Uncertainty principles compared for a quadratic-plus-cubic potential in three dimensions

(a) A particle in three dimensions has H = −∇² + V with V = r³ + r²/2 (ħ²/2m = 1). E₀ is its lowest energy with angular momentum ℓ = 1. Find which inequalities for the kinetic energy T bound E₀, and how well.
(b) As in (a), with V = r³ + 9r².

Bounds are rounded outwards (lower ones down, upper ones up). Gaps and percentages come from the rounded numbers as printed.

(a) Writing ψ = rYf(r), with Y a spherical harmonic, makes f a radial function in 5 dimensions, with ∇²f = f″ + 4f′/r and weight r⁴.

The radial field r^q has divergence (q + 4)r^(q − 1), so Cauchy–Schwarz gives 4T⟨r^(2q)⟩ ≥ (q + 4)²⟨r^(q − 1)⟩². The power means ⟨r^k⟩^(1/k) grow with k.

Hardy, q = −1. T ≥ (9/4)⟨1/r²⟩, so H ≥ U = r³ + r²/2 + 9/(4r²), and
  r²(U − 11/3) = r⁵ + r⁴/2 − 11r²/3 + 9/4 = (r − 1)²(r³ + 5r²/2 + 4r + 3/2) + (1/3)(r − 3/2)² ≥ 0
gives E₀ ≥ 11/3 > 3.666.

Coulomb, q = 0. With s = 1/⟨1/r⟩, T ≥ 4/s², while ⟨r³⟩ ≥ s³ and ⟨r²⟩ ≥ s². So ⟨H⟩ ≥ F = s³ + s²/2 + 4/s², and
  s²(F − 31/6) = s⁵ + s⁴/2 − 31s²/6 + 4 = s(s − 7/6)²(s² + 17s/6 + 21/4) + (697/216)(s − 3087/2788)² + 3917/89216 ≥ 0
gives E₀ ≥ 31/6 > 5.166.

Heisenberg, q = 1. With s = √⟨r²⟩, T ≥ 25/(4s²), while ⟨r³⟩ ≥ s³ and ⟨r²⟩ = s². So ⟨H⟩ ≥ F = s³ + s²/2 + 25/(4s²), and
  s²(F − 107/16) = s⁵ + s⁴/2 − 107s²/16 + 25/4 = (s − 5/4)²(s³ + 3s² + 95s/16 + 1703/768) + (961/768)(s − 185/124)² ≥ 0
gives E₀ ≥ 107/16 > 6.687.

Upper bound. The mean energy of any trial state is at least E₀. The state f = e^(−a²r²/2) has ⟨rⁿ⁺²⟩/⟨rⁿ⟩ = (n + 5)/(2a²) and ⟨r⟩ = 8/(3√π·a), and kinetic energy 5a²/2. So ⟨H⟩ = 5a²/2 + 8/(√π·a³) + 5/(4a²), which has a minimum near a = 1.27, and a = 32/25 gives E₀ ≤ 512/125 + 15625/(4096√π) + 3125/4096 < 7.012.

So 6.687 ≤ E₀ ≤ 7.012, a gap of 4.6% of the height above the bottom of the well. Numerically (uncertified) E₀ ≈ 6.9998. On the same scale the lower bounds 3.666, 5.166 and 6.687 miss it by 48%, 26% and 4.5%, and the upper by 0.17%.

(b) Hardy, q = −1. T ≥ (9/4)⟨1/r²⟩, so H ≥ U = r³ + 9r² + 9/(4r²), and
  r²(U − 37/4) = r⁵ + 9r⁴ − 37r²/4 + 9/4 = r(r − 2/3)²(r² + 31r/3 + 40/3) + (425/108)(r − 64/85)² + 35/1836 ≥ 0
gives E₀ ≥ 37/4 = 9.25.

Coulomb, q = 0. With s = 1/⟨1/r⟩, T ≥ 4/s², while ⟨r³⟩ ≥ s³ and ⟨r²⟩ ≥ s². So ⟨H⟩ ≥ F = s³ + 9s² + 4/s², and
  s²(F − 25/2) = s⁵ + 9s⁴ − 25s²/2 + 4 = (s − 4/5)²(s³ + 53s²/5 + 408s/25 + 7527/2750) + (45/11)(s − 278/375)² ≥ 0
gives E₀ ≥ 25/2 = 12.5.

Heisenberg, q = 1. With s = √⟨r²⟩, T ≥ 25/(4s²), while ⟨r³⟩ ≥ s³ and ⟨r²⟩ = s². So ⟨H⟩ ≥ F = s³ + 9s² + 25/(4s²), and
  s²(F − 47/3) = s⁵ + 9s⁴ − 47s²/3 + 25/4 = s(s − 7/8)²(s² + 43s/4 + 1155/64) + (2951/384)(s − 9/10)² + 321s/20480 + 323/12800 ≥ 0
gives E₀ ≥ 47/3 > 15.6666.

Upper bound. The state f = e^(−a²r²/2) has ⟨rⁿ⁺²⟩/⟨rⁿ⟩ = (n + 5)/(2a²) and ⟨r⟩ = 8/(3√π·a), and kinetic energy 5a²/2. So ⟨H⟩ = 5a²/2 + 8/(√π·a³) + 45/(2a²), which has a minimum near a = 1.80, and a = 9/5 gives E₀ ≤ 81/10 + 1000/(729√π) + 125/18 < 15.8184.

So 15.6666 ≤ E₀ ≤ 15.8184, a gap of 0.96% of the height above the bottom of the well. Numerically (uncertified) E₀ ≈ 15.81763. On the same scale the lower bounds 9.2500, 12.5000 and 15.6666 miss it by 42%, 21% and 0.95%, and the upper by 0.0049%.